A four-state model of the N2–C4 spin correlation in isothiazole, bounded by hand

Isothiazole, C₃H₃NS, is the planar ring S–N–CH–CH–CH, numbered 1 to 5 in that order. The ring atoms lie on a circle in the yz plane, with z pointing from its centre to S1 and numbers increasing from +z towards +y, and outside bonds are radial. It has S1–N2 = 1.67, N2–C3 = 1.32, C3–C4 = 1.43, C4–C5 = 1.38, C5–S1 = 1.72 and C–H = 1.09 Å. Take the Coulomb Hamiltonian Ĥ of 6 π electrons (38 more are frozen) in 5 orbitals: π₁² π₂² π₃² of Hartree–Fock (RHF) in cc-pVDZ, and the 2 virtual π combinations closest to the STO-3G space. A is the N2–C4 spin correlation, the scalar product of the π spins on the two atoms. Atomic orbitals are the valence STO-3G functions, projected on the active orbitals and Löwdin-orthogonalized.

Keep only the RHF determinant Φ and the normalized parts π₂² → π₄² of ĤΦ, π₂ π₃ → π₄ π₅ of AΦ and π₃² → π₄² of ĤΦ. In that order, rounding defines a finite model. With rows separated by semicolons, the energy above Φ's, in 0.01 Eh, is
H = [0, 9, −7, 6; 9, 62, 5, 3; −7, 5, 82, −2; 6, 3, −2, 69],
and A = −0.004 + 0.001B, with
B = [0, −40, 82, −12; −40, 4, −76, −15; 82, −76, −142, −5; −12, −15, −5, −26].
Enclose ⟨B⟩ in the lowest eigenvector ψ of H, whose eigenvalue is E₀. Bounds are rounded outwards.

The bounds on s² and 2sΔ, and the second proof's energy U, are rounded up before they are used. Widths and the percentage come from the printed numbers.

Without its first row and column, H has Gershgorin discs that start at 62 − 5 − 3 = 54, 82 − 5 − 2 = 75 and 69 − 3 − 2 = 64. By interlacing, its second eigenvalue is at least β = 54. The discs of B give −305 ≤ B ≤ 135. A trial vector with mean energy U and variance σ² is within an angle of ψ whose sine s obeys s² ≤ σ²/(σ² + (β − U)²). If B has mean b and variance Δ² in it, splitting ψ along and across it gives b − 2sΔ − s²(b + 305) ≤ ⟨B⟩ ≤ b + 2sΔ + s²(135 − b).

Φ itself has U = b = 0, σ² = 9² + 7² + 6² = 166 and Δ² = 40² + 82² + 12² = 8468. So s² ≤ 166/(166 + 54²) ≈ 0.0539, 2sΔ ≤ 42.8, and ⟨B⟩ lies in [−60, 51].

First-order perturbation theory gives (1, −9/62, 7/82, −6/69), and 20 times that rounds to v = (20, −3, 2, −2). Then v·v = 417, Hv = (−53, −2, 13, −31) and Bv = (308, −934, 1594, −153), so U = −966/417 ≈ −2.31655, σ² = 3943/417 − U² ≈ 4.0892, b = 12456/417 ≈ 29.871 and Δ² = 3531465/417 − b² ≈ 7576. So s² ≤ 4.0892/(4.0892 + 56.317²) ≈ 0.00129, 2sΔ ≤ 6.26, and ⟨B⟩ lies in [23, 37].

Correcting each entry but the first by its residual over H_ii − U gives (20, −3 + 8.9/64.3, 2 − 17.6/84.3, −2 + 35.6/71.3), and 5 times that rounds to v = (100, −14, 9, −8). Then v·v = 10341, Hv = (−237, 53, −16, −12) and Bv = (1394, −4620, 8026, −827), so U = −24490/10341 ≈ −2.368243, σ² = 59378/10341 − U² ≈ 0.13342, b = 282930/10341 ≈ 27.360 and Δ² = 88388241/10341 − b² ≈ 7799. So s² ≤ 0.13342/(0.13342 + 56.368²) ≈ 4.20×10⁻⁵, 2sΔ ≤ 1.15, and ⟨B⟩ lies in [26.1, 28.6].

A second proof needs no gap. If H + λB − L is positive, its mean in ψ gives λ⟨B⟩ ≥ L − E₀ ≥ L − U, with U = −2.3682 from the last v. Each L is just under the lowest eigenvalue of H + λB, found numerically, at the best of 12 round λ of each sign. For λ = 0.005 and L = −2.2353 that matrix is [2.2353, 8.8, −6.59, 5.94; 8.8, 64.2553, 4.62, 2.925; −6.59, 4.62, 83.5253, −2.025; 5.94, 2.925, −2.025, 71.1053]. Eliminating from the last row up, exactly but shown rounded, leaves [1.73908, 8.55565, −6.42084; 8.55565, 64.13498, 4.7033; −6.42084, 4.7033, 83.46763], then [1.24515, 8.91746; 8.91746, 63.86995], and finally 1.24515 − 8.91746²/63.86995 ≈ 0.0001. All pivots are positive, so ⟨B⟩ ≥ (−2.2353 + 2.3682)/0.005 = 26.58.

For λ = −0.005 and L = −2.5105 that matrix is [2.5105, 9.2, −7.41, 6.06; 9.2, 64.4905, 5.38, 3.075; −7.41, 5.38, 85.2205, −1.975; 6.06, 3.075, −1.975, 71.6405]. Eliminating from the last row up, exactly but shown rounded, leaves [1.99789, 8.93989, −7.24294; 8.93989, 64.35851, 5.46477; −7.24294, 5.46477, 85.16605], then [1.38192, 9.40464; 9.40464, 64.00786], and finally 1.38192 − 9.40464²/64.00786 ≈ 0.0001. All pivots are positive, so ⟨B⟩ ≤ (−2.5105 + 2.3682)/(−0.005) = 28.46.

The second proof's interval is 1.3 times narrower than the first proof's best. Together they put ⟨B⟩ in [26.58, 28.46], and this model's ⟨A⟩ in [0.02258, 0.02446]. Diagonalization (uncertified) gives E₀ = −2.3702, a second eigenvalue of 60.5 against β = 54, and ⟨B⟩ = 27.524, of whose size the width is 6.8%. With all ¹A′ states of these orbitals, ⟨A⟩ would be 0.0374; the bounds cover neither the truncation nor the rounding.